Building Bazley's bound for ¹Σg⁺, ³Σu⁺ and ¹Σu⁺ in He₂H₂⁴⁺ (line, R = 0.8 bohr)

Two electrons move in the continuum around fixed nuclei: He(1), H(1), H(2) and He(2) lie on a line in that order, with spacing R, where R = 0.8. In atomic units Ĥ = h₁ + h₂ + 1/r₁₂, with h = −∇²/2 − 2/r_He(1) − 1/r_H(1) − 1/r_H(2) − 2/r_He(2). Energies omit the nuclear repulsion, 1/0.8 + 2·2/0.8 + 2·2/1.6 + 4/2.4 ≈ 10.417. The point group is D∞h, of whose rotations about the z axis only multiples of 45° are used to sort the states. In each of the sectors ¹Σg⁺ (totally symmetric), ³Σu⁺ (transforming like z) and ¹Σu⁺, the levels are E₀ ≤ E₁ ≤ …, with each multiplet counted once. Which configurations carry the lower bound on E₀?

Bounds are rounded outwards (lower ones down, upper ones up). Gaps and percentages come from the printed numbers.

The states of h below −0.81 are counted by the eigenvalues above 1 of its Birman–Schwinger kernel. Expanding that in 2024 Sturmians, with a bound on the rest, shows that eigenvalue number 32 is at most 0.969, so there are only 31: 6×σg + 5×σu + 4×πu + 2×πg + 2×δg + δu + φu. Gaussian orbitals |i⟩ approximate those, and 2×πu + 2×σg + πg + 2×σu + δg more, marked °, allow for correlation. Bounds on their residuals prove h ≥ Σ eᵢ|i⟩⟨i| − 0.81(1 − P), where P projects on all 43. These are the main ones used below, with their radius about the centre of charge, their mean inverse distance from each kind of centre (which shows where they sit) and their e:

orbital | √⟨r²⟩ | ⟨1/r_He(1)⟩ | ⟨1/r_H(1)⟩ | e
1σg | 1.04 | 1.10 | 1.36 | −5.227
1σu | 1.28 | 1.34 | 1.03 | −4.602
2σg | 1.40 | 1.07 | 1.07 | −3.104
1πu | 1.55 | 0.64 | 0.79 | −2.683
3σg | 2.2 | 0.54 | 0.60 | −2.126
2σu | 2.5 | 0.56 | 0.60 | −1.886
4σu | 4.4 | 0.32 | 0.34 | −1.054
7σg° | 2.5 | 0.83 | 0.91 | −0.573
6σu° | 2.7 | 0.72 | 1.09 | −0.410

Without repulsion a configuration has its bare energy, the sum of its e. A state with an electron outside P is only known to lie above −5.227 − 0.81 = −6.037, a ceiling on every bound from these orbitals. Bazley's projection restores part of the repulsion: by Cauchy–Schwarz, 1/r₁₂ is at least the operator that is (Q r₁₂ Q)⁻¹ on a set Q of configurations and 0 elsewhere, so that replacement lowers every level. A bound is set either by an eigenvalue of the matrix inside Q or by something left outside. Q starts from the lowest configuration. Each later step adds the lowest one outside if that holds the bound down, and otherwise the one that gains most at that step. The first few give a certificate: with their bare energies D on a diagonal and a rounded matrix M ≥ Q r₁₂ Q, completing squares in D + M⁻¹ − x leaves as many negative ones as there are eigenvalues below x. That is done with the exact M⁻¹ and shown rounded, without terms under 0.0005, and rounding M and x can leave it a little below the table's row for the same configurations. The conclusions use each table's last row, and not these short certificates.

¹Σg⁺ has 8·9/2 (σg⊗σg) + 7·8/2 (σu⊗σu) + 6·7/2 (πu⊗πu) + 3·4/2 (πg⊗πg) + 3·4/2 (δg⊗δg) + 1·2/2 (δu⊗δu) + 1·2/2 (φu⊗φu) = 99 configurations. From above, 256 correlated Gaussians give −9.5721, which leaves 0.8819 to recover from bare (1σg)².

added to Q | its bare energy | bound set by | E₀ ≥ | recovered
(1σg)² | −5.227 − 5.227 = −10.454 | Q's matrix | −9.701 | 85.4%
(1σu)² | −4.602 − 4.602 = −9.204 | Q's matrix | −9.668 | 89.1%
1σg 2σg | −5.227 − 3.104 = −8.331 | Q's matrix | −9.654 | 90.7%
1σg 3σg | −5.227 − 2.126 = −7.353 | Q's matrix | −9.644 | 91.8%
(2σg)² | −3.104 − 3.104 = −6.208 | Q's matrix | −9.639 | 92.4%
(1πu)² | −2.683 − 2.683 = −5.366 | Q's matrix | −9.634 | 93.0%
1σg 7σg° | −5.227 − 0.573 = −5.800 | Q's matrix | −9.630 | 93.4%
all 99 |  | Q's matrix | −9.599 | 96.9%

For the first three, with x = −9.655:

rows of M | rows of M⁻¹, to four decimals | diagonal of D + M⁻¹ − x
1.327  −0.457  0.282 | 0.8456  0.2141  −0.0862 | 0.0466
−0.457  1.598  −0.514 | 0.2141  0.7581  0.2212 | 1.2091
0.282  −0.514  1.489 | −0.0862  0.2212  0.7643 | 2.0883

The quadratic form is about 2.088(v₃ − 0.041v₁ + 0.106v₂)² + 1.186(v₂ + 0.188v₁)² + 0.0011v₁². Outside Q nothing is below 1σg 3σg at −7.353, so E₀ ≥ −9.655, against the table's −9.654.

³Σu⁺ has 8·7 (σg⊗σu) + 6·3 (πu⊗πg) + 3·1 (δg⊗δu) = 77 configurations. From above, 256 correlated Gaussians give −9.2632, which leaves 0.5658 to recover from bare 1σg 1σu.

added to Q | its bare energy | bound set by | E₀ ≥ | recovered
1σg 1σu | −5.227 − 4.602 = −9.829 | Q's matrix | −9.315 | 90.8%
1σu 2σg | −4.602 − 3.104 = −7.706 | Q's matrix | −9.289 | 95.4%
1σg 2σu | −5.227 − 1.886 = −7.113 | Q's matrix | −9.285 | 96.1%
2σg 2σu | −3.104 − 1.886 = −4.990 | Q's matrix | −9.284 | 96.3%
1σg 6σu° | −5.227 − 0.410 = −5.637 | Q's matrix | −9.282 | 96.7%
1σg 4σu | −5.227 − 1.054 = −6.281 | Q's matrix | −9.280 | 97.0%
1σu 3σg | −4.602 − 2.126 = −6.728 | Q's matrix | −9.279 | 97.2%
all 77 |  | Q's matrix | −9.270 | 98.8%

For the first three, with x = −9.286:

rows of M | rows of M⁻¹, to four decimals | diagonal of D + M⁻¹ − x
1.945  −0.501  0.230 | 0.5532  0.1341  −0.0377 | 0.0102
−0.501  1.999  −0.238 | 0.1341  0.5385  0.0385 | 2.1185
0.230  −0.238  2.525 | −0.0377  0.0385  0.4031 | 2.5761

The quadratic form is about 2.576(v₃ − 0.015v₁ + 0.015v₂)² + 2.118(v₂ + 0.064v₁)² + 0.0010v₁². Outside Q nothing is below 1σu 3σg at −6.728, so E₀ ≥ −9.286, against the table's −9.285.

¹Σu⁺ has 8·7 (σg⊗σu) + 6·3 (πu⊗πg) + 3·1 (δg⊗δu) = 77 configurations. From above, 256 correlated Gaussians give −8.6495, which leaves 1.1795 to recover from bare 1σg 1σu.

added to Q | its bare energy | bound set by | E₀ ≥ | recovered
1σg 1σu | −5.227 − 4.602 = −9.829 | Q's matrix | −8.859 | 82.2%
1σu 2σg | −4.602 − 3.104 = −7.706 | Q's matrix | −8.837 | 84.1%
1σg 2σu | −5.227 − 1.886 = −7.113 | Q's matrix | −8.820 | 85.5%
1σu 3σg | −4.602 − 2.126 = −6.728 | Q's matrix | −8.807 | 86.6%
1σg 6σu° | −5.227 − 0.410 = −5.637 | Q's matrix | −8.799 | 87.3%
1σg 4σu | −5.227 − 1.054 = −6.281 | Q's matrix | −8.789 | 88.2%
1σu 7σg° | −4.602 − 0.573 = −5.175 | Q's matrix | −8.781 | 88.9%
all 77 |  | Q's matrix | −8.717 | 94.3%

For the first three, with x = −8.822:

rows of M | rows of M⁻¹, to four decimals | diagonal of D + M⁻¹ − x
1.031  −0.226  0.258 | 1.0242  0.1482  −0.0871 | 0.0172
−0.226  1.377  −0.314 | 0.1482  0.7691  0.0813 | 1.8851
0.258  −0.314  2.500 | −0.0871  0.0813  0.4192 | 2.1282

The quadratic form is about 2.128(v₃ − 0.041v₁ + 0.038v₂)² + 1.882(v₂ + 0.081v₁)² + 0.0014v₁². Outside Q nothing is below 1σu 3σg at −6.728, so E₀ ≥ −8.822, against the table's −8.820.

Taking out of the full Q every configuration with an orbital of one symmetry lowers the bounds by:

orbitals | ¹Σg⁺ | ³Σu⁺ | ¹Σu⁺
σg | 0.855 (to bare (1σg)²) | 0.559 (to bare 1σg 1σu) | 1.112 (to bare 1σg 1σu)
σu | 0.037 | 0.559 (to bare 1σg 1σu) | 1.112 (to bare 1σg 1σu)
πu | 0.015 | 0.002 | 0.026
πg | 0.002 | 0.002 | 0.026
δg | under 0.001 | under 0.001 | under 0.001
δu | under 0.001 | under 0.001 | under 0.001
φu | under 0.001 | unused | unused

The full bounds took 57 s. In the vector that attains each (uncertified), the slack comes from the projected repulsion and from replacing h by e. Those two parts reach from the unrounded bound up to that vector's own true energy, and so need not add up to the gap to the Gaussians' upper bound. That gap is also given relative to the ionization energy (the ion's ground energy, from a separate trial function, less this level's upper bound: −5.225 + 9.572 = 4.347 for ¹Σg⁺, −5.225 + 9.263 = 4.038 for ³Σu⁺, −5.225 + 8.649 = 3.424 for ¹Σu⁺).

sector | leading weights | true − projected repulsion | ⟨h₁ + h₂⟩ − bare | gap
¹Σg⁺ | (1σg)² 0.935, (1σu)² 0.054, 1σg 2σg 0.0064 | 0.7858 − 0.7604 = 0.0254 | 0.0048 | 0.0269 (0.62%)
³Σu⁺ | 1σg 1σu 0.993, 1σu 2σg 0.0054, 1σg 2σu 0.00047 | 0.5474 − 0.5448 = 0.0026 | 0.0035 | 0.0068 (0.17%)
¹Σu⁺ | 1σg 1σu 0.976, 1σu 2σg 0.010, 1σg 2σu 0.0064 | 1.1176 − 1.0454 = 0.0722 | 0.0063 | 0.0675 (2.0%)